Error bounds on the dipole moment μ_z of hypofluorous acid

Hypofluorous acid, HOF, lies in the yz plane, with z pointing from O to F and H on the +y side. It has O–H = 0.97 Å, O–F = 1.42 Å and ∠HOF = 98°. Ĥ is the Coulomb Hamiltonian of 14 electrons (4 more are frozen) in 9 orbitals: 3a′² 4a′² 5a′² 1a″² 6a′² 7a′² 2a″² of Hartree–Fock (RHF) in cc-pVDZ, and the 2 virtual combinations closest to the STO-3G space. Its rounded integrals define a finite-basis problem, not the continuum one. Energies are in mEh, with totals counted from E(RHF) = −174.746 Eh. The Fock levels are 3a′ −1648 (75% on F), 4a′ −1311 (62% on O), 5a′ −772 (49% on O), 1a″ −717 (72% on F), 6a′ −679 (66% on F), 7a′ −599 (53% on F), 2a″ −536 (72% on O), 8a′ 268 (58% on O) and 9a′ 494 (64% on H). Percentages are uncertified weights of orbitals on atoms and, below, of vectors in excitations i → a of the RHF determinant (only the largest are listed).

ψ is the lowest of 302 ¹A′ states (in Cs), and A is the dipole moment μ_z, Σqz over all charges q, about the centre of nuclear charge (in D). Operators are projected on these states. Atomic orbitals are the valence STO-3G functions, projected on the active orbitals and Löwdin-orthogonalized. Enclose ⟨A⟩ in ψ from the means E, a and standard deviations σ, Δ of Ĥ, A in trial states φ: Ritz vectors in the Hartree–Fock determinant's Krylov spaces. A sharp floor under the second level may be used. Bounds are rounded outwards. Widths are taken from the printed bounds; other table entries, intermediate steps and diagnostics use unrounded values.

As an exception, ratios quoted in the text come from the printed numbers. Bounds on sin θ are rounded up, and the worst-case cos θ down.

The one-electron matrix of A has the rounded eigenvalues −4.93, −3.45, −3.44, −2.12, 1.93, 3.38, 3.41, 4.1, 5.02, and the frozen electrons add −0.14. Filling the unrounded ones from either end with 7 pairs gives A₋ = −10.6 ≤ A ≤ A₊ = 24.5. Shell by shell, RHF gives −0.144 (frozen electrons) − 2×1.826 (3a′) + 2×1.783 (4a′) + 2×0.710 (5a′) − 2×1.572 (1a″) − 2×1.117 (6a′) − 2×0.020 (7a′) + 2×1.530 (2a″) ≈ −1.17. The determinant's Δ² = 2×2.82² (6a′ → 8a′) + 2×1.18² (7a′ → 8a′) + 2×0.914² (5a′ → 8a′) + … ≈ 4.55², and its σ² = 366² is 24% 6a′² → 8a′², 6.3% 3a′² → 8a′² and 5.9% 6a′ 7a′ → 8a′². The second ¹A′ level (72% 7a′ → 8a′), rounded down, is β = 220. A verified Cholesky factorization of Ĥ − β plus a rank-one term proves that only ψ lies below it (this step needs the whole matrix, and is not timed below).

Write ψ = φ cos θ + χ sin θ, with χ ⊥ φ. Any admixture of levels above β adds to the spread of φ's energy, so (Temple, Eckart) tan θ ≤ σ/(β − E), which for Krylov 2 is 146.5/(220 + 69.6): at worst, sin θ = 0.452 and cos θ = 0.8920. If B ⪰ 0 has mean b in φ, Cauchy–Schwarz gives ⟨B⟩ ≥ ⟨ψ|B|φ⟩²/b ≥ (b cos θ − Δ sin θ)²/b for a positive bracket (Weinhold). Here a = −1.12 and Δ = 4.101. For B = A + 10.6 the bracket is 9.48×0.8920 − 4.101×0.452 = 6.60, so ⟨A⟩ ≥ −10.6 + 6.60²/9.48 ≈ −6.0. For B = 24.5 − A the bracket is 25.62×0.8920 − 4.101×0.452 = 21.00, so ⟨A⟩ ≤ 24.5 − 21.00²/25.62 ≈ 7.3.

The same steps for each trial state, with the milliseconds taken to find it, give:
φ | dimension | ms | E | σ | a | Δ | sin θ ≤ | lower | upper
RHF | 1 | <0.1 | 0.0 | 366 | −1.17 | 4.55 | 0.858 | A₋ | 21.2
Krylov 2 | 2 | 0.3 | −69.6 | 147 | −1.12 | 4.10 | 0.452 | −6.0 | 7.3
Krylov 4 | 4 | 0.7 | −81.4 | 35.4 | −0.96 | 3.82 | 0.117 | −2.0 | 0.3
Krylov 6 | 6 | 1 | −82.1 | 12.0 | −0.88 | 3.80 | 0.0397 | −1.20 | −0.54
Krylov 8 | 8 | 1 | −82.1 | 4.65 | −0.85 | 3.81 | 0.0154 | −0.98 | −0.72
Krylov 12 | 12 | 2 | −82.2 | 0.842 | −0.850 | 3.81 | 0.00279 | −0.872 | −0.828
Krylov 16 | 16 | 3 | −82.2 | 0.133 | −0.8532 | 3.81 | 0.000440 | −0.8566 | −0.8498
Krylov 24 | 24 | 4 | −82.2 | 0.00362 | −0.85307 | 3.81 | 1.20×10⁻⁵ | −0.85316 | −0.85297

The RHF value, −1.167909, is first excluded by Krylov 8, and Krylov 24 proves that correlation in this space raises ⟨A⟩ by 0.31474 to 0.31494 D. ⟨A⟩ is negative, as Krylov 6 is the first to prove. The width at Krylov 24 is 0.060% of 0.315, the distance from RHF's −1.168 to the uncertified true −0.853.

Diagonalization (uncertified) gives E₀ = −82.16 and ⟨A⟩ = −0.853069, and locates the slack. For some of the trial states, the table compares the bound on sin θ that an exact E₀ would allow with the true value, and then shows what the error χ is made of and how much it changes ⟨A⟩:
φ | E − E₀ | Eckart's √((E − E₀)/(β − E₀)) | true sin θ | χ | unsigned cosine of χ and (A − a)φ | linear term, sin 2θ ⟨χ, Aφ⟩ | ⟨A⟩ − a
Krylov 2 | 13 | 0.21 | 0.10 | 73% doubles | 0.33 | 0.27 | 0.27
Krylov 4 | 0.75 | 0.050 | 0.028 | 65% singles | 0.50 | 0.11 | 0.11
Krylov 6 | 0.086 | 0.017 | 0.010 | 66% singles | 0.36 | 0.029 | 0.029
Krylov 8 | 0.013 | 0.0066 | 0.0043 | 68% singles | 0.0087 | −0.00028 | −0.00030
Krylov 12 | 0.00042 | 0.0012 | 0.00084 | 78% singles | 0.46 | −0.0030 | −0.0030

At Krylov 4, the bound on sin θ is 4.2 times the truth: it allows for an error only 302 above E₀, while the root-mean-square excitation is 1260.

With Krylov 24's sin θ ≤ 1.20×10⁻⁵, other observables are bounded too:
observable | range | RHF | a | Δ | lower | upper
O–F spin correlation, the scalar product of the valence spins on the two atoms | [−2, 0] | −0.3645 | −0.513000 | 0.442 | −0.513011 | −0.512989
valence s population of F, the number of electrons in that atomic orbital | [0, 2] | 1.9471 | 1.953887 | 0.210 | 1.953882 | 1.953893

Varying ∠HOF, with new orbitals, Krylov 24 gives:
∠HOF | β − E | σ | sin θ ≤ | range | a | Δ | lower | upper
90° | 302 | 0.00385 | 1.28×10⁻⁵ | [−10, 23.7] | −0.69621 | 3.76 | −0.69631 | −0.69611
98° | 302 | 0.00362 | 1.20×10⁻⁵ | [−10.6, 24.5] | −0.85307 | 3.81 | −0.85316 | −0.85297
120° | 283 | 0.00754 | 2.67×10⁻⁵ | [−12.3, 26.5] | −1.22501 | 4.09 | −1.22523 | −1.22479
140° | 233 | 0.0245 | 0.000105 | [−13.5, 28] | −1.4699 | 4.37 | −1.4709 | −1.4690
160° | 158 | 0.0744 | 0.000471 | [−14.2, 29] | −1.6025 | 4.52 | −1.6068 | −1.5982

So ⟨A⟩ falls at each step from 90° to 160°.